NH₃⁹⁺ as a trapezoid: a lower bound from the local energy, built term by term

An electron moves around these fixed nuclei, with positions (x, y, z) in bohr:
  1: charge 7 at (−0.002, 0.002, 0)
  2: charge 1 at (−0.002, −0.358, 0)
  3: charge 1 at (0.311, 0.182, 0)
  4: charge 1 at (0.311, −0.538, 0)
E is the ground-state energy. In atomic units, without the constant repulsion between the nuclei, H = −∇²/2 + V, where V is the sum over the nuclei of −(charge)/(distance from the nucleus). Write Δ for ∇².
A variational calculation with many Gaussians gives E ≈ −31.609 (computed). The task is to prove a lower bound without a basis set.

Terms that are alike share a coefficient, and are written as sums:
  Σ is over all the nuclei
  Σ_A is over nucleus 1
  Σ_B is over nucleus 2
  Σ_C is over nucleus 3
  Σ_D is over nucleus 4
  Σ_K is over the pair (1, 2), 0.36 apart
  Σ_L is over the pair (1, 3), 0.36 apart
  Σ_M is over the pair (2, 4), 0.36 apart
  Σ_N is over the pair (3, 4), 0.72 apart
Inside a sum, a is the electron's distance from the first nucleus and b from the second. So |∇a| = 1 and Δa = 2/a, and c = ∇a·∇b is the cosine of the angle between the directions to the two nuclei. Also r² = x² + y² + z².

The local energy of φ = exp(−S) is
  W = Hφ/φ = V + ΔS/2 − |∇S|²/2.
For any state ψ, integration by parts gives ⟨ψ|H − W|ψ⟩ = ∫|∇ψ − ψ∇φ/φ|²/2 ≥ 0, so E ≥ inf W (Barta's inequality). Here S must be finite inside the region. It may have cusps, but no kink across a surface, which would add a delta function to W. W is concave in the coefficients of S, so optimizing them is a convex problem with one constraint for each configuration, and only a few constraints are active. Adding a multiple of f to S changes W at the rate Δf/2 − ∇S·∇f. It can raise the best bound by at most its coefficient times the sum of these rates, weighted by the active constraints' Lagrange multipliers. Limits are for ε → 0⁺. Where W diverges, the constraint is that its leading coefficient is not negative, and the rates are those of that coefficient. The rates use the printed coefficients. Multipliers and optimized values are only computed. The multipliers add up to 1, apart from those where W diverges, and negligible ones are left out. “Proved” means that W ≥ the bound was verified for all configurations by interval arithmetic on boxes, with 1/r as a coordinate far away, and with each pole bounded through its coefficient. Proved bounds are rounded down, and the gaps and their percentages come from the bounds and E as printed.

Start with S = α Σ_A(a) + β Σ_B(a) + γ Σ_C(a) + δ Σ_D(a), a product of orbitals on all the nuclei. W's poles at the nuclei must not be negative, so α ≥ 7, β ≥ 1, γ ≥ 1 and δ ≥ 1. But far away all the ∇a are parallel, so |∇S|² tends to at least 100, and the best bound is only −50. S needs each cusp only near its own nucleus.

Each new term comes from a scan of simple ones, with additive constants sized from the variational calculation. Every candidate in turn is added, with all the coefficients roughly optimized, and one is picked by how close its bound comes to the computed E, with a penalty for a long formula. The other candidates shown are sampled afterwards, favouring those that gain, but leaving out any that beat it or nearly tie. Pairs of the candidates shown are tried too, though some may be skipped. A pair is kept only if it looks clearly better than those tried that include the term picked and have no tiny coefficient. The search also tries dropping a term that it added earlier, or changing any additive constant in it. These tries are reported only when they are adopted.

Round 1. About 380 candidates are tried for a term ηf, including these:
  f = ln(Σ(exp(−15a))), for which, with m for the sum, ∇m = Σ((−15 exp(−15a))∇a), Δm = Σ((225 − 30/a) exp(−15a)) and Δf = Δm/m − |∇m|²/m².
  f = ln(30 Σ_A(exp(−4a)) + Σ_B(exp(−4a)) + Σ_C(exp(−4a)) + Σ_D(exp(−4a))).
  f = x/√(0.01 + r²), Δf = 3r²x/((0.01 + r²)²√(0.01 + r²)) − 5x/((0.01 + r²)√(0.01 + r²)).
  f = Σ_N(1/(a + b)), Δf = Σ_N(−2/(a(a + b)²) − 2/(b(a + b)²) + 4(1 + c)/(a + b)³).
  f = Σ_A(ln(0.5 + a)), Δf = Σ_A(2/(a(0.5 + a)) − 1/(0.5 + a)²).
  f = Σ_D(ln(0.2 + a)), Δf = Σ_D(2/(a(0.2 + a)) − 1/(0.2 + a)²).
  f = ln(Σ(1/(1 + a))), for which, with m for the sum, ∇m = Σ((−1/(1 + a)²)∇a), Δm = Σ(2/(1 + a)³ − 2/(a(1 + a)²)) and Δf = Δm/m − |∇m|²/m².
With all the coefficients optimized again:
  f | best η | bound
  ln(Σ(exp(−15a))) | −0.061 | −34.0
  ln(30 Σ_A(exp(−4a)) + Σ_B(exp(−4a)) + Σ_C(exp(−4a)) + Σ_D(exp(−4a))) | −2.1 | −32.0
  x/√(0.01 + r²) | no gain (meaning under about 1% of what is left to gain)
  Σ_N(1/(a + b)) | −0.14 | −48.1
  Σ_A(ln(0.5 + a)) | 0.67 | −44.2
  Σ_D(ln(0.2 + a)) | 0.042 | −48.4
  ln(Σ(1/(1 + a))) | −5.4 | −33.7
Keep ln(30 Σ_A(exp(−4a)) + Σ_B(exp(−4a)) + Σ_C(exp(−4a)) + Σ_D(exp(−4a))), so that S = α Σ_A(a) + β Σ_B(a) + γ Σ_C(a) + δ Σ_D(a) + η ln(30 Σ_A(exp(−4a)) + Σ_B(exp(−4a)) + Σ_C(exp(−4a)) + Σ_D(exp(−4a))).
With η = −2.1, δ = 0.06, γ = 0.1, β = 0.09 and α = −1.18, E ≥ −32.02 is proved, which leaves a gap of 0.41 to the computed E.
At the optimum, the active constraints are:
  (1) (−0.08, 0.06, 0), 0.097 from nucleus 1: multiplier 0.47
  (2) (0.22, −0.06, 0.03), 0.23 from nucleus 1: multiplier 0.36
  (3) (−0.03, −0.21, 0.11), 0.19 from nucleus 2: multiplier 0.17

Round 2. About 370 candidates are tried for a term ζf, including these:
  f = ln(Σ(1/(0.2 + a²))), for which, with m for the sum, ∇m = Σ((−2a/(0.2 + a²)²)∇a), Δm = Σ(8a²/(0.2 + a²)³ − 6/(0.2 + a²)²) and Δf = Δm/m − |∇m|²/m².
  f = Σ_A(ln(0.5 + a)).
  f = Σ_L((a − b)²), Δf = Σ_L(12 − 4a/b − 4b/a − 4c).
  f = x/(0.03 + r²), Δf = 8r²x/(0.03 + r²)³ − 10x/(0.03 + r²)².
  f = Σ_B(ln(0.1 + a²)), Δf = Σ_B(6/(0.1 + a²) − 4a²/(0.1 + a²)²).
With all the coefficients optimized again:
  f | rates at (1), (2), (3) | weighted sum | best ζ | bound
  ln(Σ(1/(0.2 + a²))) | 1.7, −2.6, −3.4 | −0.72 | −0.082 | −31.98
  Σ_A(ln(0.5 + a)) | 3.5, −4.3, −4.2 | −0.62 | −0.18 | −31.93
  Σ_L((a − b)²) | −2.2, 2.5, −0.33 | −0.19 | no gain
  x/(0.03 + r²) | 270, −57, 9.2 | 110 | 0.0024 | −31.88
  Σ_B(ln(0.1 + a²)) | −10.2, −0.0967, 24.8 | −0.61 | −0.031 | −32.00
Keep x/(0.03 + r²), so that S = α Σ_A(a) + β Σ_B(a) + γ Σ_C(a) + δ Σ_D(a) + η ln(30 Σ_A(exp(−4a)) + Σ_B(exp(−4a)) + Σ_C(exp(−4a)) + Σ_D(exp(−4a))) + ζx/(0.03 + r²).
With ζ = 0.0023, η = −2, δ = 0.05, γ = 0.17, β = 0.15 and α = −0.84, E ≥ −31.9 is proved, which leaves a gap of 0.29.
At the optimum, the active constraints are:
  (1) (−0.01, −0.2, 0.19), 0.25 from nucleus 2: multiplier 0.56
  (2) (0, 0.083, 0), 0.081 from nucleus 1: multiplier 0.38
  (3) (0.1, −0.12, 0.18), 0.24 from nucleus 1: multiplier 0.04
  (4) (0.03, 0.05, 0.1), 0.12 from nucleus 1: multiplier 0.02

Round 3. About 370 candidates are tried for a term κf, including these:
  f = Σ_D(ln(0.01 + a²)), Δf = Σ_D(6/(0.01 + a²) − 4a²/(0.01 + a²)²).
  f = Σ_K(a/(0.5 + b)), Δf = Σ_K(2/(a(0.5 + b)) − 2a/(b(0.5 + b)²) − 2c/(0.5 + b)² + 2a/(0.5 + b)³).
  f = Σ_L(1/(a + b)), Δf = Σ_L(−2/(a(a + b)²) − 2/(b(a + b)²) + 4(1 + c)/(a + b)³).
  f = ln(Σ_A(exp(−15a)) + 0.03 Σ_B(exp(−15a)) + Σ_C(exp(−15a)) + Σ_D(exp(−15a))).
With all the coefficients optimized again:
  f | rates at (1), (2), (3), (4) | weighted sum | best κ | bound
  Σ_D(ln(0.01 + a²)) | 7.7, −16, 12, −6.3 | −1.4 | −0.014 | −31.873
  Σ_K(a/(0.5 + b)) | −5.4, 4.9, −3.8, 1.4 | −1.3 | −0.16 | −31.763
  Σ_L(1/(a + b)) | 17, −43, 19, −8.1 | −6.2 | no gain
  ln(Σ_A(exp(−15a)) + 0.03 Σ_B(exp(−15a)) + Σ_C(exp(−15a)) + Σ_D(exp(−15a))) | 59, −70, 51, −15 | 8.2 | 0.0032 | −31.861
Keep Σ_K(a/(0.5 + b)), so that S = α Σ_A(a) + β Σ_B(a) + γ Σ_C(a) + δ Σ_D(a) + η ln(30 Σ_A(exp(−4a)) + Σ_B(exp(−4a)) + Σ_C(exp(−4a)) + Σ_D(exp(−4a))) + ζx/(0.03 + r²) + κ Σ_K(a/(0.5 + b)).
With κ = −0.16, ζ = 0.002, η = −1.82, δ = 0.08, γ = 0.15, β = 0.087 and α = 0.043, E ≥ −31.768 is proved, which leaves a gap of 0.16.
At the optimum, the active constraints are:
  (1) (0.021, −0.017, 0.152), 0.15 from nucleus 1: multiplier 0.76
  (2) (0.26, 0.29, 0), 0.12 from nucleus 3: multiplier 0.11
  (3) (−0.17, −0.13, 0), 0.21 from nucleus 1: multiplier 0.1
  (4) (−0.022, 0.008, 0), 0.021 from nucleus 1: multiplier 0.03

Round 4. About 370 candidates are tried for a term νf, including these:
  f = y²/√(0.01 + r²), Δf = −7y²/((0.01 + r²)√(0.01 + r²)) + 3r²y²/((0.01 + r²)²√(0.01 + r²)) + 2/√(0.01 + r²).
  f = Σ_M(ab/(a + b)), Δf = Σ_M(2a/(b(a + b)) + 2b/(a(a + b)) + 2c/(a + b) − 2a(2 + c)/(a + b)² − 2b(2 + c)/(a + b)² + 4ab(1 + c)/(a + b)³).
  f = Σ_M(b/(0.5 + a)), Δf = Σ_M(2/(b(0.5 + a)) − 2b/(a(0.5 + a)²) − 2c/(0.5 + a)² + 2b/(0.5 + a)³).
  f = Σ_L(a/(0.5 + b)), Δf = Σ_L(2/(a(0.5 + b)) − 2a/(b(0.5 + b)²) − 2c/(0.5 + b)² + 2a/(0.5 + b)³).
  f = Σ_M(ln(a + b)), Δf = Σ_M(2/(a(a + b)) + 2/(b(a + b)) − 2(1 + c)/(a + b)²).
With all the coefficients optimized again:
  f | rates at (1), (2), (3), (4) | weighted sum | best ν | bound
  y²/√(0.01 + r²) | 5.2, −5.0, −1.2, 9.2 | 3.6 | 0.0025 | −31.758
  Σ_M(ab/(a + b)) | 0.14, −2.5, 1.4, −0.56 | −0.045 | −0.049 | −31.761
  Σ_M(b/(0.5 + a)) | 0.49, −0.59, −4.0, −4.8 | −0.24 | −0.030 | −31.757
  Σ_L(a/(0.5 + b)) | −0.93, −11, −1.9, 46 | −0.73 | −0.11 | −31.712
  Σ_M(ln(a + b)) | −0.61, −7.2, 0.97, −5.5 | −1.3 | −0.013 | −31.749
Keep Σ_L(a/(0.5 + b)), so that S = α Σ_A(a) + β Σ_B(a) + γ Σ_C(a) + δ Σ_D(a) + η ln(30 Σ_A(exp(−4a)) + Σ_B(exp(−4a)) + Σ_C(exp(−4a)) + Σ_D(exp(−4a))) + ζx/(0.03 + r²) + κ Σ_K(a/(0.5 + b)) + ν Σ_L(a/(0.5 + b)).
With ν = −0.1, κ = −0.2, ζ = 0.0011, η = −1.74, δ = 0.08, γ = 0.114, β = 0.073 and α = 0.522, E ≥ −31.716 is proved, which leaves a gap of 0.11.

So far, S = 0.522 Σ_A(a) + 0.073 Σ_B(a) + 0.114 Σ_C(a) + 0.08 Σ_D(a) − 1.74 ln(30 Σ_A(exp(−4a)) + Σ_B(exp(−4a)) + Σ_C(exp(−4a)) + Σ_D(exp(−4a))) + 0.0011x/(0.03 + r²) − 0.2 Σ_K(a/(0.5 + b)) − 0.1 Σ_L(a/(0.5 + b))
gives E ≥ −31.716. The gap is 0.34% of the binding energy, −E.

The search went further. Those steps are left out, as each gained little or was not proved, but they did lead to a better bound. The best one proved is E ≥ −31.705, which leaves a gap of 0.096, and comes from
  S = 0.51 Σ_A(a) + 0.075 Σ_B(a) + 0.124 Σ_C(a) + 0.085 Σ_D(a) − 1.74 ln(30 Σ_A(exp(−4a)) + Σ_B(exp(−4a)) + Σ_C(exp(−4a)) + Σ_D(exp(−4a))) + 0.0012x/(0.03 + r²) − 0.2 Σ_K(a/(0.5 + b)) − 0.09 Σ_L(a/(0.5 + b)) + 0.0014 Σ_N(1/(0.1 + ab)).